Klein–Gordon levels of a spinless particle in the soft-core Coulomb potential, from both sides

In the continuum in three dimensions (ħ = c = 1, unit mass), (E − V)²ψ = (1 − ∇²)ψ with V = −2/√(r² + 25). Bound the lowest positive E for ℓ = 0, ℓ = 1 and ℓ = 2. Errors are relative to the binding energy 1 − E.

Bounds are rounded outwards (lower ones down, upper ones up). Errors come from the printed numbers.

In each sector, and for any φ(r), completing a square gives 1 − ∇² ≥ M = 1 + φ′ + (2ℓ + 2)φ/r − φ². A solution needs (E − V)² ≥ M somewhere, and V ≤ 0, so E ≥ inf L with L = V + √M. From above, a trial energy E < 1 is at or above the level once ⟨(E − V)²⟩ ≥ 1 + ⟨p²⟩ in some state, so any reduced radial function u gives E ≤ ⟨V⟩ + √(1 + ⟨p²⟩ − ⟨V²⟩ + ⟨V⟩²). From a simple start, and with coefficients from convex optimization, each step adds the term that does best and can be rounded and proved in interval arithmetic, with near ties going to the shorter formula. A few of the others, picked by rank, are compared with it, using unrounded and uncertified optima. The tables give L at a few radii, the lower bound's error, and the time to round and prove it. Errors are measured from the middle of a validated node count's interval.

Take ℓ = 0.
1. With φ = 0.3, M = 0.6/r + 0.91 and L ≥ 0.71, tightest at r ≈ 3.1.
2. Adding r/(100 + r²) removes 96% of the error. That gain would be 98% as large with e^(−0.2r) and 39% with r/√(4 + r²). With φ = 0.02 + 9.1r/(100 + r²), M = 0.04/r + 0.9996 + 27.3/(100 + r²) − 0.364r/(100 + r²) − 101.01r²/(100 + r²)² and L ≥ 0.741, tightest at r ≈ 2.1 and 6.3.
3. Adding e^(−0.2r) removes 51% of the error. That gain would be 99% as large with r/√(25 + r²) and 46% with r/(1 + r). With φ = 0.35 + 4.09r/(100 + r²) − 0.35e^(−0.2r), M = 0.7/r + 0.8775 − 0.7e^(−0.2r)/r + 0.315e^(−0.2r) − 0.1225e^(−0.4r) + 12.27/(100 + r²) − 2.863r/(100 + r²) + 2.863r e^(−0.2r)/(100 + r²) − 24.9081r²/(100 + r²)² and L ≥ 0.7417, tightest at r ≈ 2.5 and 7.2.
4. Adding r e^(−r) removes 73% of the error. That gain would be 63% as large with r/(1 + r²) and 3.2% with e^(−2r). With φ = 0.43 + 2.74r/(100 + r²) − 0.419e^(−0.2r) − 0.0355r e^(−r), φ′ + 2φ/r = 0.86/r + 2.74(300 + r²)/(100 + r²)² + 0.0838(r − 10)e^(−0.2r)/r + 0.0355(r − 3)e^(−r) and L ≥ 0.74218, tightest at r ≈ 3.1 and 6.8.
A node count gives 0.74236107 < E < 0.74236109.
step | L(0.8) | L(2.1) | L(3.8) | L(5.9) | L(9) | error | time
1 | 0.893 | 0.725 | 0.715 | 0.747 | 0.794 | 13% | 20 ms
2 | 0.7503 | 0.7411 | 0.7423 | 0.7411 | 0.7476 | 0.53% | 60 ms
3 | 0.74666 | 0.74188 | 0.74230 | 0.74210 | 0.74304 | 0.26% | 0.1 s
4 | 0.74226 | 0.74239 | 0.74224 | 0.74226 | 0.74327 | 0.070% | 0.2 s
u = r e^(−0.33r) has ⟨p²⟩ = 0.1089, ⟨V⟩ ≈ −0.30196 and ⟨V²⟩ ≈ 0.09519, so the root is about 1.05114 and E ≤ 0.7492 (2.7%). u = r e^(−0.602√(r² + 36)) has ⟨p²⟩ ≈ 0.112136027, ⟨V⟩ ≈ −0.310992032 and ⟨V²⟩ ≈ 0.099298109, so the root is about 1.053353674 and E ≤ 0.74236165 (0.00022%). The Schrödinger level, near 0.74504 with its rest mass, is too high by about 1.0%.

Take ℓ = 1.
1. With φ = 0.4, M = 1.6/r + 0.84 and L ≥ 0.794, tightest at r ≈ 5.2.
2. Adding e^(−0.2r) removes 92% of the error. That gain would be 98% as large with r/(100 + r²). With φ = 0.54 − 0.51e^(−0.2r), M = 2.16/r + 0.7084 − 2.04e^(−0.2r)/r + 0.6528e^(−0.2r) − 0.2601e^(−0.4r) and L ≥ 0.8101, tightest at r ≈ 4.2 and 14.
3. Adding r/√(25 + r²) removes 71% of the error. That gain would be 97% as large with r e^(−r). With φ = 0.36 − 0.36e^(−0.2r) + 0.177r/√(25 + r²), φ′ + 4φ/r = 1.44/r + 0.072(r − 20)e^(−0.2r)/r + 0.177(125 + 4r²)/(25 + r²)^(3/2) and L ≥ 0.81112, tightest at r ≈ 4.9 and 11.
A node count gives 0.81154230 < E < 0.81154231.
step | L(2) | L(3.8) | L(5.9) | L(8.5) | L(10) | error | time
1 | 0.909 | 0.805 | 0.796 | 0.811 | 0.821 | 9.3% | 20 ms
2 | 0.8225 | 0.8103 | 0.8111 | 0.8117 | 0.8113 | 0.77% | 70 ms
3 | 0.81664 | 0.81147 | 0.81122 | 0.81129 | 0.81118 | 0.22% | 0.1 s
u = r² e^(−0.38r) has ⟨p²⟩ = 0.1444, ⟨V⟩ ≈ −0.25320 and ⟨V²⟩ ≈ 0.06789, so the root is about 1.06800 and E ≤ 0.8148 (1.7%). u = r² e^(−0.547√(r² + 36)) has ⟨p²⟩ ≈ 0.145966241, ⟨V⟩ ≈ −0.257653981 and ⟨V²⟩ ≈ 0.069169198, so the root is about 1.069197183 and E ≤ 0.81154321 (0.00048%).

Take ℓ = 2. As V ≥ −2/r, N = ½ + √(6.25 − 4) ≈ 2.00000 gives E ≥ N/√(N² + 4) ≥ 0.707 (115%).
1. With φ = 0.4, M = 2.4/r + 0.84 and L ≥ 0.855, tightest at r ≈ 7.2.
2. Adding e^(−0.2r) removes 93% of the error. That gain would be 93% as large with r e^(−0.5r). With φ = 0.474 − 0.4e^(−0.2r), M = 2.844/r + 0.775324 − 2.4e^(−0.2r)/r + 0.4592e^(−0.2r) − 0.16e^(−0.4r) and L ≥ 0.86312, tightest at r ≈ 6.2 and 14.
3. Adding r/√(25 + r²) removes 80% of the error. That gain would be 77% as large with r/(25 + r²). With φ = 0.24 − 0.24e^(−0.2r) + 0.2349r/√(25 + r²), φ′ + 6φ/r = 1.44/r + 0.048(r − 30)e^(−0.2r)/r + 0.2349(175 + 6r²)/(25 + r²)^(3/2) and L ≥ 0.86362, tightest at r ≈ 6.1 and 11.
A node count gives 0.86374141 < E < 0.86374142.
step | L(3) | L(5.7) | L(8.3) | L(12) | L(20) | error | time
1 | 0.9376 | 0.8592 | 0.8562 | 0.8660 | 0.8828 | 6.4% | 20 ms
2 | 0.8769 | 0.86321 | 0.86342 | 0.86327 | 0.86407 | 0.46% | 60 ms
3 | 0.86603 | 0.86364 | 0.86367 | 0.86364 | 0.86516 | 0.089% | 0.1 s
u = r³ e^(−0.39r) has ⟨p²⟩ = 0.1521, ⟨V⟩ ≈ −0.20691 and ⟨V²⟩ ≈ 0.04583, so the root is about 1.07195 and E ≤ 0.8651 (1.0%). u = r³ e^(−0.488√(r² + 36)) has ⟨p²⟩ ≈ 0.15254621, ⟨V⟩ ≈ −0.20871394 and ⟨V²⟩ ≈ 0.04594394, so the root is about 1.07245689 and E ≤ 0.8637430 (0.0012%).

Without the node counts, the best bounds above put the steps from one of these levels to the next between 0.06875 and 0.06937, and between 0.05207 and 0.05263.